Error bounds on the valence population of Be in triplet BeP⁺

BeP⁺ has a bond of 2.02 Å, with z pointing from Be to P. Ĥ is the Coulomb Hamiltonian of 6 electrons (12 more are frozen) in 8 orbitals: 5σ² 6σ² 2π² of Hartree–Fock (ROHF) in cc-pVTZ, and the 4 virtual combinations closest to the ANO-RCC-MB space. Its rounded integrals define a finite-basis problem, not the continuum one. Energies are in mEh, with totals counted from E(ROHF) = −355.037 Eh. The spin-averaged Fock levels are 5σ −960 (77% on P), 6σ −615 (73% on P), 2π −383 (87% on P), 7σ −254 (90% on Be), 3π −117 (87% on Be) and 8σ 131 (59% on Be). Percentages are uncertified weights of orbitals on atoms and, below, of vectors in excitations i → a of the ROHF determinant (only the largest are listed).

ψ is the lowest of 384 ³A₂ states (in C₂v), and A is the valence population of Be, the number of electrons in its atomic orbitals. Operators are projected on these states. Atomic orbitals are the valence ANO-RCC-MB functions, projected on the active orbitals and Löwdin-orthogonalized. Enclose ⟨A⟩ in ψ from the means E, a and standard deviations σ, Δ of Ĥ, A in trial states φ: configuration interaction truncated by excitation rank. A sharp floor under the second level may be used. Bounds are rounded outwards. Widths are taken from the printed bounds; other table entries, intermediate steps and diagnostics use unrounded values.

As an exception, ratios quoted in the text come from the printed numbers. Bounds on sin θ are rounded up, and the worst-case cos θ down.

The one-electron matrix of A has the rounded eigenvalues 0 (×4), 1 (×4). Filling the unrounded ones from either end with 4 up spins and 2 down spins gives A₋ = 0 ≤ A ≤ A₊ = 6. Shell by shell, ROHF gives 2×0.2424 (5σ) + 2×0.2718 (6σ) + 2×0.1277 (2π) ≈ 1.284. The determinant's Δ² = 2×0.367² (5σ → 8σ) + 2×0.334² (2π → 3π) + 2×0.289² (6σ → 8σ) + 2×0.257² (6σ → 7σ) ≈ 0.89², and its σ² = 163² is 12% 6σ 2π → 3π 8σ, 11% 6σ 2π → 7σ 3π and 11% 5σ 6σ → 2π 3π. The second ³A₂ level (82% 6σ → 7σ), rounded down, is β = 63. A verified Cholesky factorization of Ĥ − β plus a rank-one term proves that only ψ lies below it (this step needs the whole matrix, and is not timed below).

Write ψ = φ cos θ + χ sin θ, with χ ⊥ φ. Any admixture of levels above β adds to the spread of φ's energy, so (Temple, Eckart) tan θ ≤ σ/(β − E), which for CISD is 51.73/(63 + 34.1): at worst, sin θ = 0.4702 and cos θ = 0.8825. If B ⪰ 0 has mean b in φ, Cauchy–Schwarz gives ⟨B⟩ ≥ ⟨ψ|B|φ⟩²/b ≥ (b cos θ − Δ sin θ)²/b for a positive bracket (Weinhold). Here a = 1.408 and Δ = 0.7823. For B = A the bracket is 1.408×0.8825 − 0.7823×0.4702 = 0.875, so ⟨A⟩ ≥ 0.875²/1.408 ≈ 0.54. For B = 6 − A the bracket is 4.592×0.8825 − 0.7823×0.4702 = 3.685, so ⟨A⟩ ≤ 6 − 3.685²/4.592 ≈ 3.05.

The same steps for each trial state, with the milliseconds taken to find it, give:
φ | dimension | ms | E | σ | a | Δ | sin θ ≤ | lower | upper
ROHF | 1 | <0.1 | 0.0 | 163 | 1.284 | 0.889 | 0.933 | A₋ | 5.84
CIS | 15 | 0.1 | −2.4 | 159 | 1.286 | 0.886 | 0.925 | A₋ | 5.80
CISD | 85 | 0.4 | −34.1 | 51.7 | 1.408 | 0.782 | 0.471 | 0.54 | 3.05
CISDT | 227 | 2 | −35.8 | 21.0 | 1.398 | 0.766 | 0.208 | 1.04 | 1.91
CISDTQ | 349 | 4 | −36.0 | 6.15 | 1.401 | 0.764 | 0.0620 | 1.30 | 1.52
CISDTQ5 | 383 | 6 | −36.0 | 0.470 | 1.401 | 0.764 | 0.00475 | 1.394 | 1.409

The ROHF value, 1.2838, is first excluded by CISDTQ, and CISDTQ5 proves that correlation in this space raises ⟨A⟩ by 0.110 to 0.126. The net charge on Be, 2 − ⟨A⟩, lies in [0.591, 0.606]. The width at CISDTQ5 is 13% of 0.117, the distance from ROHF's 1.284 to the uncertified true 1.401.

Diagonalization (uncertified) gives E₀ = −36.05 and ⟨A⟩ = 1.4014, and locates the slack. For some of the trial states, the table compares the bound on sin θ that an exact E₀ would allow with the true value, and then shows what the error χ is made of and how much it changes ⟨A⟩:
φ | E − E₀ | Eckart's √((E − E₀)/(β − E₀)) | true sin θ | χ | unsigned cosine of χ and (A − a)φ | linear term, sin 2θ ⟨χ, Aφ⟩ | ⟨A⟩ − a
CISD | 1.9 | 0.15 | 0.045 | 71% triples | 0.13 | −0.0093 | −0.0070
CISDT | 0.27 | 0.052 | 0.014 | 88% quadruples | 0.16 | 0.0033 | 0.0035
CISDTQ | 0.016 | 0.013 | 0.0027 | 93% 5-fold excitations | 0.011 | 4.4×10⁻⁵ | 5.7×10⁻⁵
CISDTQ5 | 5.9×10⁻⁵ | 0.00078 | 0.00013 | 96% 6-fold excitations | 0.0051 | −1.0×10⁻⁶ | −9.5×10⁻⁷

At CISDT, the bound on sin θ is 15 times the truth: it allows for an error only 99.0 above E₀, while the root-mean-square excitation is 1530. For CISDT, (A − a)φ is 91% singles and χ mainly quadruples, and taking the two as parallel overstates the linear term 6.2-fold.

With CISDTQ5's sin θ ≤ 0.00475, other observables are bounded too:
observable | range | ROHF | a | Δ | lower | upper
quadrupole moment Θ_zz, ½Σq(3z² − r²) over all charges q, about the centre of nuclear charge (in ea₀²) | [−50, 21.6] | 13.11 | 11.15 | 7.58 | 11.08 | 11.23
spin population of Be, n↑ − n↓ on that atom for the largest S_z | [−2, 4] | 0.255 | 0.216 | 0.761 | 0.208 | 0.224

Varying Be–P, with new orbitals, CISDTQ5 gives:
Be–P | β − E | σ | sin θ ≤ | range | a | Δ | lower | upper
1.80 Å | 108 | 0.402 | 0.00372 | [0, 6] | 1.421 | 0.820 | 1.415 | 1.428
2.02 Å | 99 | 0.470 | 0.00475 | [0, 6] | 1.401 | 0.764 | 1.394 | 1.409
2.40 Å | 90 | 0.189 | 0.00210 | [0, 6] | 1.4070 | 0.653 | 1.4042 | 1.4098
2.70 Å | 83 | 0.0289 | 0.000347 | [0, 6] | 1.42142 | 0.584 | 1.42101 | 1.42183
3.20 Å | 68 | 0.00987 | 0.000145 | [0, 6] | 1.44966 | 0.528 | 1.44950 | 1.44982